Free energy of the spin-½ anisotropic XY ferromagnet in a field on the honeycomb lattice at T = 5

The infinite honeycomb lattice has sites A and B in each cell (x,y). The bonds are A–B, A–B(−1,0), A–B(0,−1) and their translates, where a bare letter means cell 0. Each site has Pauli matrices X, Y, Z, and H is the sum of −2 XᵢXⱼ − YᵢYⱼ over bonds and −2 Zᵢ over sites. Bound f = −T ln tr e^(−H/T) per site.

Bounds are rounded outwards (lower ones down, upper ones up). Gaps and their scale Δ come from the printed numbers, and Δ is rounded up.

Cover the lattice with copies of a tile of N sites. The product of their Gibbs states gives Nf ≤ −T ln tr e^(−H_tile/T) + ⟨cut bonds⟩ (Gibbs–Bogoliubov). For a lower bound, put bonds related by H's symmetries in one class, and divide each coupling in the tile by the share of its class that the tiles keep. H is then the mean of that tiling's symmetric images, and as f is concave in H, Nf is at least the scaled tile's free energy.

The tile 1 = A, 2 = B has these levels.
even number of ↓: on ↑↑, ↓↓, [−4, −1; −1, 4] gives −√17, √17
odd number of ↓: on ↑↓, ↓↑, [0, −3; −3, 0] gives −3, 3
The trace is e^(0.824621) + e^(3/5) + e^(−3/5) + e^(−0.82462) ≈ 5.0903, and the cut bonds average zero, so f ≤ −4.0683. Scaling 1–2 by 3 makes the trace e^(9/5) + e^(1) + e^(−1) + e^(−9/5) ≈ 9.301, so f ≥ −5.5754.

The tile 1 = B(0,−1), 2 = A, 3 = B, 4 = A(0,1), repeated by (1,0) and (0,2), has these levels.
even number of ↓: the characteristic polynomial has the factor E⁶ − 115E⁴ + 3011E² − 81, and the levels are −8.644, −6.345, −3, −0.164, 0.164, 3, 6.345, 8.644
odd number of ↓: −9.076, −5.912, −2.567, −0.269, 0.269, 2.567, 5.912, 9.076
With them unrounded, the trace is e^(1.82) + e^(1.73) + e^(1.27) + e^(1.18) + e^(3/5) + … ≈ 28.168, so f ≤ −4.1727. Scaling 1–2, 2–3, 3–4 by 2 makes the trace e^(2.90) + e^(2.83) + e^(1.64) + e^(1.57) + e^(6/5) + … ≈ 56.647, so f ≥ −5.0461.

The tile 1 = B, 2 = A(1,0), 3 = B(1,0), 4 = A(0,1), 5 = B(0,1), 6 = A(1,1), repeated by (3,0) and (1,1), has these levels.
even number of ↓: −15.282, −12.163, −9.250 (×4), −6.337, −2√5 (×4), −3.219, −1.559 (×4), 1.559 (×4), 3.219, 2√5 (×4), 6.337, 9.250 (×4), 12.163, 15.282
odd number of ↓: −8 − 2√13, −4 − 2√13 (×3), −6 (×6), 4 − 2√13 (×3), −2 (×2), −8 + 2√13, 8 − 2√13, 2 (×2), −4 + 2√13 (×3), 6 (×6), 4 + 2√13 (×3), 8 + 2√13
With them unrounded, the trace is e^(3.06) + e^(3.04) + e^(2.43) + 3e^(2.24) + 4e^(1.85) + … ≈ 169.84, so f ≤ −4.2790. Scaling 1–2, 2–3, 1–4, 4–5, 3–6, 5–6 by 3/2 makes the trace e^(4.19) + e^(4.11) + e^(3.05) + 2e^(2.58) + e^(2.56) + … ≈ 313.5, so f ≥ −4.7899.

These are the bounds from the most compact tiles found, with times that leave out that search.
N | bonds kept | f ≥ | f ≤ | time
2 | 1 of 3 | −5.5754 | −4.0683 | <0.01 s
4 | 3 of 6 | −5.0461 | −4.1727 | <0.01 s
6 | 6 of 9 | −4.7899 | −4.2790 | 0.01 s
10 | 11 of 15 | −4.7072 | −4.3204 | 0.4 s

Now order the sites by y, then x, then letter. Give each a shield, a few earlier sites, and let h be its bonds to earlier sites plus its field. By strong subadditivity, f is at least the mean over sites of ⟨h⟩ − T[S(site and shield) − S(shield)]. Each term alone is at least −T ln λmax(R), where R is e^(−h/T) traced over the site.
A has the earlier neighbours B(−1,0), B(0,−1), and R has eigenvalues 2.162, 2.334, 2.868, 3.039. Its shield then grows by B(1,−1), B(2,−1), B(3,−1).
B has the earlier neighbour A, and R has eigenvalues 2.351, 2.395. Its shield then grows by B(1,−1), B(−1,0), B(2,−1), B(3,−1).
So −(5/2) ln(3.039 × 2.395) gives f ≥ −4.97. The Markov entropy decomposition instead minimizes that mean over density matrices that agree wherever their images under H's symmetries overlap, with shields grown to k sites. Its gap to the best tiling's f ≤ −4.3204 is given relative to Δ = 1.04, the most that the best lower bound lets f lie below −T ln 2.
k | unknown averages | f ≥ | gap/Δ | time
1 | 12 | −4.7043 | 37% | 0.08 s
2 | 22 | −4.5791 | 25% | 0.06 s
3 | 60 | −4.5211 | 19% | 0.1 s
4 | 392 | −4.5041 | 18% | 0.6 s
5 | 1695 | −4.5036 | 18% | 11 s

These are some uncertified averages in the density matrices that attain those bounds, with a dash where none of them holds the sites.
average | k = 1 | k = 2 | k = 5
⟨XX⟩ on A, B | 0.476 | 0.434 | 0.354
⟨YY⟩ on A, B | 0.151 | 0.137 | 0.158
⟨Z⟩ on A | 0.285 | 0.292 | 0.303
⟨XX⟩ on B(−1,0), B(0,−1) | 0.818 | 0.406 | 0.148
⟨XX⟩ on A, B(1,−1) | – | 0.822 | 0.101

For comparison, the high-temperature series −T ln 2 − (23/4)T⁻¹ + (515/24)T⁻³ is no bound. It is set beside the bounds on f here.
T | k = 3 ≥ | tiles ≤ | series
20 | −14.149 | −14.098 | −14.148
10 | −7.491 | −7.392 | −7.485
5 | −4.522 | −4.320 | −4.444
5/2 | −3.553 | −3.136 | −2.660
5/4 | −3.439 | −2.816 | 5.520